A wire network of seven cells at flux 2/5 per square

· · 1 · ·
· 2 3 3 4
2 2 · 5 ·
6 7 · · ·

Equal digits mark the unit squares of one cell, and thin wires follow the cells' outlines. With f = 2/5 flux quanta per square, bound the lowest eigenvalue λ of (−i d/ds − a)², where a is the vector potential along a wire and junctions are Kirchhoff. In a superconductor, λ sets the Little–Parks shift of Tc.

Bounds are rounded outwards (lower ones down, upper ones up). Percentages come from the printed bounds.

From the picture's lower left corner, the junctions are at A(2, 3), B(3, 3), C(4, 3), D(2, 2), E(3, 2), F(4, 2), G(0, 1), H(1, 1), I(2, 1), J(1, 0). A ring of length P whose flux is δ from an integer costs at least (2πδ/P)². Share out each wire's kinetic energy among rings:

cells enclosed | wires | P | flux | level | share | share×level ≥
1 | AB AB′ | 4 | 2/5 | π²/25 | 1/4 | 0.0986
4 | CF CF′ | 4 | 2/5 | π²/25 | 1/4 | 0.0986
5 | EF EF′ | 4 | 2/5 | π²/25 | 1/4 | 0.0986
6 | GH GJ HJ | 4 | 2/5 | π²/25 | 1/4 | 0.0986
7 | HI HJ IJ | 4 | 2/5 | π²/25 | 1/4 | 0.0986
2, 6 | AD AG DI GJ HI HJ | 10 | 8/5 | 4π²/625 | 1/4 | 0.0157
2, 7 | AD AG DI GH HJ IJ | 10 | 8/5 | 4π²/625 | 1/4 | 0.0157
1, 2, 3 | AB′ AG BC CF DE DI EF GH HI | 14 | 12/5 | 4π²/1225 | 1/4 | 0.0080
1, 3, 4 | AB′ AD BC CF′ DE EF | 10 | 8/5 | 4π²/625 | 1/2 | 0.0315
2, 3, 5 | AB AG BC CF DE DI EF′ GH HI | 14 | 12/5 | 4π²/1225 | 1/4 | 0.0080

No wire's shares may exceed 1 in all, and each wire collects share×level from every ring through it. The phase θ is for later.

wire | cells beside it | ℓ | θ = 2πf∫x dy | share used | cost per probability
AB | 1, 3 | 1 | 0 | 1/2 | 0.0986 + 0.0080 = 0.1066
AB′ | 1 | 3 | −4π/5 | 1 | 0.0986 + 0.0080 + 0.0315 = 0.1381
AD | 2, 3 | 1 | −8π/5 | 1 | 0.0157 + 0.0157 + 0.0315 = 0.0629
AG | 2 | 4 | −4π/5 | 1 | 0.0157 + 0.0157 + 0.0080 + 0.0080 = 0.0474
BC | 3 | 1 | 0 | 1 | 0.0080 + 0.0315 + 0.0080 = 0.0475
CF | 3, 4 | 1 | −16π/5 | 3/4 | 0.0986 + 0.0080 + 0.0080 = 0.1146
CF′ | 4 | 3 | −4π | 3/4 | 0.0986 + 0.0315 = 0.1301
DE | 3 | 1 | 0 | 1 | 0.0080 + 0.0315 + 0.0080 = 0.0475
DI | 2 | 1 | −8π/5 | 1 | 0.0157 + 0.0157 + 0.0080 + 0.0080 = 0.0474
EF | 3, 5 | 1 | 0 | 1 | 0.0986 + 0.0080 + 0.0315 = 0.1381
EF′ | 5 | 3 | 4π/5 | 1/2 | 0.0986 + 0.0080 = 0.1066
GH | 2, 6 | 1 | 0 | 1 | 0.0986 + 0.0157 + 0.0080 + 0.0080 = 0.1303
GJ | 6 | 2 | 0 | 1/2 | 0.0986 + 0.0157 = 0.1143
HI | 2, 7 | 1 | 0 | 1 | 0.0986 + 0.0157 + 0.0080 + 0.0080 = 0.1303
HJ | 6, 7 | 1 | −4π/5 | 1 | 0.0986 + 0.0986 + 0.0157 + 0.0157 = 0.2286
IJ | 7 | 2 | −8π/5 | 1/2 | 0.0986 + 0.0157 = 0.1143

The cheapest wire bounds the whole, so λ ≥ 0.0474, set by AG and DI. From above, London's trial state has constant modulus. If its phase winds (0, 1, 1, 0, 0, 0, 1) times around the cells, its loop currents 2πj obey Kirchhoff's equations, with lengths as resistances and winding − flux as the source:

4j₁ − j₃ = −2/5
8j₂ − j₃ − j₆ − j₇ = 1 − 6/5
−j₁ − j₂ + 6j₃ − j₄ − j₅ = 1 − 4/5
−j₃ + 4j₄ = −2/5
−j₃ + 4j₅ = −2/5
−j₂ + 4j₆ − j₇ = −2/5
−j₂ − j₆ + 4j₇ = 1 − 2/5

Thus j ≈ (−0.1058, −0.0213, −0.0231, −0.1058, −0.1058, −0.0738, 0.1262), and Σj×(right side) ≈ 0.2318. Times 4π², over the total length 27, this gives λ ≤ 0.3390. The windings (0, 1, 1, 0, 0, 0, 0) give the next-lowest value, 0.3826.

Solving on each wire gives an exact count. The levels below k² number Σ⌊kℓ/π⌋ plus the negative pivots of the Hermitian matrix with diagonal Σ cot kℓ and off-diagonals −Σexp(iθ)/sin kℓ.

Here every kℓ is below π, so only the pivots count.

k | pivots, A to J | count
0.4692 | 3.79, 3.51, 2.71, 4.29, 2.97, 2.46, 1.76, 3.14, 0.393, 0.011 | 0
0.4693 | 3.79, 3.50, 2.71, 4.29, 2.97, 2.46, 1.76, 3.13, 0.387, −0.031 | 1

The count gives 0.220148 ≤ λ ≤ 0.220243. The rings reach 22% of that upper bound, and London's exceeds it by 54%.

The three methods at this and other fields:

flux f | rings' bound, best shares | λ | London's bound | windings
1/20 | 0.0125 | 0.0193 to 0.0194 | 0.0195 | (0, 0, 0, 0, 0, 0, 0)
1/10 | 0.0418 | 0.0740 to 0.0741 | 0.0778 | (0, 0, 0, 0, 0, 0, 0)
1/5 | 0.0607 | 0.141 to 0.142 | 0.165 | (0, 1, 1, 0, 0, 0, 0)
3/10 | 0.0855 | 0.167 to 0.168 | 0.196 | (0, 1, 1, 0, 0, 0, 0)
2/5 | 0.0476 | 0.220148 to 0.220243 | 0.339 | (0, 1, 1, 0, 0, 0, 1)
1/2 | 0.108 | 0.270 to 0.271 | 0.472 | (0, 2, 1, 0, 1, 0, 1)